Sharing out the kinetic energy in H₅⁴⁺ as a piece of the body-centred cubic lattice

Nuclei 1–5, each of charge 1, are fixed at (0,0,2), (1,1,1), (2,2,0), (2,2,2) and (3,3,3), in units of 1.2/√3. An electron in ℝ³, at distances r₁, …, r₅ from them, has H = −½Δ − 1/r₁ − … − 1/r₅ in atomic units. How well do fragments of fewer than 5 nuclei bound its ground energy E from below?

Bounds are rounded outwards (lower ones down, upper ones up). Gaps, and the percentages of them closed, come from the printed bounds.

The point group is Cs, and no two sites are equivalent. The distances are
site | to 1 | to 2 | to 3 | to 4 | to 5
1 | 0 | 1.2 | 2.4 | 1.96 | 3.02
2 | 1.2 | 0 | 1.2 | 1.2 | 2.4
3 | 2.4 | 1.2 | 0 | 1.39 | 2.30
4 | 1.96 | 1.2 | 1.39 | 0 | 1.2
5 | 3.02 | 2.4 | 2.30 | 1.2 | 0

If H is an average of Hamiltonians with charges on fewer sites, E is at least the average of their ground energies, since H's ground state is a trial state for each of these fragments. Single atoms do best with charge 5 each and the weights 1/5, 1/5, 1/5, 1/5 and 1/5, which gives E ≥ −12.5. For more sites, a search with linear programs picks weights, and charges in steps of 0.5. Beyond pairs it skips some sets of sites, favouring the most spread out. Pairs are certified in spheroidal coordinates, larger fragments by Birman–Schwinger.

With nearest-neighbour pairs:
−½Δ − 3/r₁ − 1.5/r₂ (sites 1.2 apart) ≥ −5.790, weight 1/3
−½Δ − 1.5/r₂ − 3/r₃ (sites 1.2 apart) ≥ −5.790, weight 1/3
−½Δ − 3/r₄ − 3/r₅ (sites 1.2 apart) ≥ −7.520, weight 1/3
The charges add up: (1/3)(3) = 1 on {1}; (1/3)(1.5) + (1/3)(1.5) = 1 on {2}; (1/3)(3) = 1 on {3}; (1/3)(3) = 1 on {4}; (1/3)(3) = 1 on {5}. So E ≥ −(1/3)(5.790) − (1/3)(5.790) − (1/3)(7.520) ≥ −6.367.

With all pairs:
−½Δ − 2.5/r₁ − 2.5/r₃ (sites 2.4 apart) ≥ −4.242, weight 1/5
−½Δ − 2.5/r₁ − 2.5/r₄ (sites 1.96 apart) ≥ −4.565, weight 1/5
−½Δ − 2.5/r₂ − 2.5/r₅ (sites 2.4 apart) ≥ −4.242, weight 2/5
−½Δ − 2.5/r₃ − 2.5/r₄ (sites 1.39 apart) ≥ −5.317, weight 1/5
The charges add up: (1/5)(2.5) + (1/5)(2.5) = 1 on {1}; (2/5)(2.5) = 1 on {2}; (1/5)(2.5) + (1/5)(2.5) = 1 on {3}; (1/5)(2.5) + (1/5)(2.5) = 1 on {4}; (2/5)(2.5) = 1 on {5}. So E ≥ −(1/5)(4.242) − (1/5)(4.565) − (2/5)(4.242) − (1/5)(5.317) ≥ −4.522.

With triples:
−½Δ − 2/r₁ − 1/r₃ − 2/r₄ (sites 2.4, 1.96, 1.39 apart) ≥ −3.867, weight 1/2
−½Δ − 2/r₂ − 1/r₃ − 2/r₅ (sites 1.2, 2.4, 2.30 apart) ≥ −3.762, weight 1/2
The charges add up: (1/2)(2) = 1 on {1}; (1/2)(2) = 1 on {2}; (1/2)(1) + (1/2)(1) = 1 on {3}; (1/2)(2) = 1 on {4}; (1/2)(2) = 1 on {5}. So E ≥ −(1/2)(3.867) − (1/2)(3.762) ≥ −3.815.

With quadruples:
−½Δ − 1.5/r₁ − 1/r₂ − 1.5/r₃ − 1.5/r₅ (sites 1.2, 2.4, 3.02, 1.2, 2.4, 2.30 apart) ≥ −3.581, weight 1/19
−½Δ − 1.5/r₁ − 1.5/r₂ − 1.5/r₃ − 2/r₅ ≥ −4.505, weight 2/19
−½Δ − 1/r₁ − 1/r₂ − 1/r₄ − 1/r₅ (sites 1.2, 1.96, 3.02, 1.2, 2.4, 1.2 apart) ≥ −2.646, weight 3/19
−½Δ − 1.5/r₁ − 1.5/r₂ − 1.5/r₄ − 1/r₅ ≥ −4.271, weight 1/19
−½Δ − 2/r₁ − 1.5/r₃ − 1.5/r₄ − 0.5/r₅ (sites 2.4, 1.96, 3.02, 1.39, 2.30, 1.2 apart) ≥ −3.854, weight 5/19
−½Δ − 1.5/r₂ − 1/r₃ − 1/r₄ − 1/r₅ (sites 1.2, 1.2, 2.4, 1.39, 2.30, 1.2 apart) ≥ −3.424, weight 7/19
The charges add up: (1/19)(1.5) + (2/19)(1.5) + (3/19)(1) + (1/19)(1.5) + (5/19)(2) = 1 on {1}; (1/19)(1) + (2/19)(1.5) + (3/19)(1) + (1/19)(1.5) + (7/19)(1.5) = 1 on {2}; (1/19)(1.5) + (2/19)(1.5) + (5/19)(1.5) + (7/19)(1) = 1 on {3}; (3/19)(1) + (1/19)(1.5) + (5/19)(1.5) + (7/19)(1) = 1 on {4}; (1/19)(1.5) + (2/19)(2) + (3/19)(1) + (1/19)(1) + (5/19)(0.5) + (7/19)(1) = 1 on {5}. So E ≥ −(1/19)(3.581) − (2/19)(4.505) − (3/19)(2.646) − (1/19)(4.271) − (5/19)(3.854) − (7/19)(3.424) ≥ −3.581.

All 5 nuclei together, with 10 Sturmian shells each, give −3.4163 ≤ E ≤ −3.4104 in 1.8 s. Gaps are measured from −3.4104.
fragments | site sets tried | lower | gap/(−E) | previous gap closed | added time
atoms | 5 | −12.5 | 267% | – | –
nearest-neighbour pairs | 4 | −6.367 | 87% | 67% | 0.3 s
all pairs | 10 | −4.522 | 33% | 62% | 0.3 s
triples | 7 | −3.815 | 12% | 64% | 20 s
quadruples | 4 | −3.581 | 5.0% | 58% | 29 s

By weight, the chosen pairs are 2.11 apart, against 1.83 over all 10 pairs. Searching again without one pair takes −4.522 to −4.782 for {2,5}, −4.695 for {1,4}, −4.674 for {1,3} and −4.610 for {3,4}. The pair bound lets each fragment choose its own state, with these uncertified moments:
state | ⟨−½Δ⟩ | ⟨1/r⟩ at 1 | ⟨1/r⟩ at 2 | ⟨1/r⟩ at 3 | ⟨1/r⟩ at 4 | ⟨1/r⟩ at 5
{1,3}, charges 2.5, 2.5 | 2.87 | 1.42 | – | 1.42 | – | –
{1,4}, charges 2.5, 2.5 | 2.75 | 1.46 | – | – | 1.46 | –
{2,5}, charges 2.5, 2.5 | 2.87 | – | 1.42 | – | – | 1.42
{3,4}, charges 2.5, 2.5 | 2.82 | – | – | 1.63 | 1.63 | –
all 5 | 1.1 | 0.657 | 1.18 | 0.899 | 1.16 | 0.588
On average they pay 2.84 of kinetic energy for 7.36 of attraction, where the real state pays 1.1 for 4.5.

The nuclei repel by at least 6.164, so the −6.367 from nearest-neighbour pairs, unlike the atoms' bound, puts this geometry above −0.5, the energy of hydrogen and 4 distant bare nuclei.